Blume–Capel model on the trellis lattice, with J₁, J₂, J₂′ and D

The infinite trellis lattice has sites (0,0), (0,1), repeated with periods (2,0) and (1,2), with metric R² = x² + 3y². Each site has a spin S = 0 or ±1, and H = Σ J SᵢSⱼ + Σ D Sᵢ², counting each pair once, with couplings labelled by symmetry class.

class | R² | example | pairs per site
1 | 3 | (0,0) to (0,1) | 1/2
2 | 4 | (1,−1) to (0,0) | 1
2′ | 4 | (0,0) to (2,0) | 1

Bound the ground-state energy per site, E₀, for (J₁, J₂, J₂′, D) = (5, 2, 1, 3), (4, 1, 2, 1) and (−3, 1, 1, 1).

With spatial averages Q = ⟨S²⟩ and C = ⟨SᵢSⱼ⟩, the energy per site is E = (1/2)J₁C₁ + J₂C₂ + J₂′C₂′ + DQ. An inequality that holds in every state of a small cluster can be averaged over all the cluster's symmetry images. That makes it a linear constraint on these moments in any configuration, periodic or not. Below, a, b, c, … are the values on a cluster's sites, in order, and brackets give the classes of their pairs. Each step adds a constraint that the last optimum violates, and minimizes E again. The steps were picked from a wider search, with the final certificate known.

For (5, 2, 1, 3), E = 3Q + (5/2)C₁ + 2C₂ + C₂′. Term by term, E ≥ −11/2 at the moments (Q, C₁, C₂, C₂′) = (0, −1, −1, −1).
On the pair a (0,0), b (0,1) [in class 1], a² + b² + 2ab ≥ 0 in all 3² states, so L₁ = Q + C₁ ≥ 0. It was −1 at the last optimum; now linear programming gives E ≥ −3 at (0, 0, −1, −1).
On (1,−1), (0,0) [in class 2], a² + b² + 2ab ≥ 0 in all 3² states, so L₂ = Q + C₂ ≥ 0. It was −1; now E ≥ −5/2 at (1, −1, −1, −1).
On the equilateral triangle a (1,−1), b (0,0), c (2,0) [ab, ac in class 2; bc in 2′], ab + ac + bc ≥ −1 in all 3³ states, so L₃ = 1 + 2C₂ + C₂′ ≥ 0. It was −2; now E ≥ −1 at (0, 0, 0, −1).
On the sites of L₃, b² + c² + ab + ac + 2bc ≥ 0 in all 3³ states, so L₄ = Q + C₂ + C₂′ ≥ 0. It was −1; now E ≥ −3/4 at (1/2, −1/2, −1/2, 0).
On the sites of L₃, 2a² + b² + c² + 3ab + 3ac + 2bc ≥ 0 in all 3³ states, so L₅ = 2Q + 3C₂ + C₂′ ≥ 0. It was −1/2; now E ≥ −2/3 at (2/3, −2/3, −1/3, −1/3).
The certificate is E + 2/3 = (5/2)L₁ + (2/3)L₃ + (1/6)L₄ + (1/6)L₅, in which no term is negative. From above, a search of periodic cells suggests S = −1 where x + 3y ≡ 0, 1 mod 6; S = +1 for 3, 4; otherwise S = 0 (12-site cell). Per cell SᵢSⱼ sums to −4 over 6, −4 over 12 and −4 over 12 pairs, which matches the optimum, so E₀ = −2/3.
Relative to the ordering energy (a uniformly random configuration’s energy minus this one’s), 2 + 2/3 = 8/3, the gap went 181%, 88%, 69%, 13%, 3.1%, 0, and dropping one constraint reopens it to 69% (L₁), 13% (L₃), 3.1% (L₄) or 3.1% (L₅). For general couplings the multipliers are J₁/2 on L₁, (J₁ + J₂ + J₂′ − 2D)/3 on L₃, (8J₂′ + 2D − J₁ − 4J₂)/6 on L₄ and (2J₂ + 2D − J₁ − 4J₂′)/6 on L₅. Varying J₂′ alone, the proof holds for 7/8 ≤ J₂′ ≤ 5/4. Below 7/8 the structure is beaten by S = −1 where y ≡ 0 mod 2; otherwise S = +1 (2-site cell), with moments (1, −1, −1, 1). Above 5/4 it is beaten by S = −1 where 2x − y ≡ 0, 3 mod 8; otherwise S = +1 (4-site cell), with moments (1, −1, 0, −1).

For (4, 1, 2, 1), E = Q + 2C₁ + C₂ + 2C₂′. With L₁ to L₅, E ≥ −3 at (1, −1, 0, −1).
The certificate is E + 3 = L₁ + (1/2)L₃ + (1 + C₁) + (3/2)(1 + C₂′). Take S = −1 where 2x − y ≡ 0, 3 mod 8; otherwise S = +1 (4-site cell). Per cell SᵢSⱼ sums to −2 over 2, 0 over 4 and −4 over 4 pairs, which matches the optimum, so E₀ = −3.
For general couplings the multipliers are D on L₁, J₂/2 on L₃, (J₁ − 2D)/2 on (1 + C₁) and (2J₂′ − J₂)/2 on (1 + C₂′). Varying D alone, the proof holds for 0 ≤ D ≤ 2.

For (−3, 1, 1, 1), E = Q − (3/2)C₁ + C₂ + C₂′. With L₁ to L₅, E ≥ −3/2 at (0, 1, 0, 0).
The certificate is E + 3/2 = L₄ + (3/2)(1 − C₁). Take S = −1 where 2x − y ≡ 0, 7 mod 8; otherwise S = +1 (4-site cell). Per cell SᵢSⱼ sums to 2 over 2, 0 over 4 and −4 over 4 pairs, and the moments are (1, 1, 0, −1), so E₀ = −3/2.
Relative to the ordering energy, 2/3 + 3/2 = 13/6, dropping one constraint reopens the gap to 31% (L₄). The simpler choice of S = +1 everywhere has moments (1, 1, 1, 1), so the certificate's nonzero term is L₄ = 3, and it lies 3 above the lower bound.

The searches whose results were kept took 0.2 s.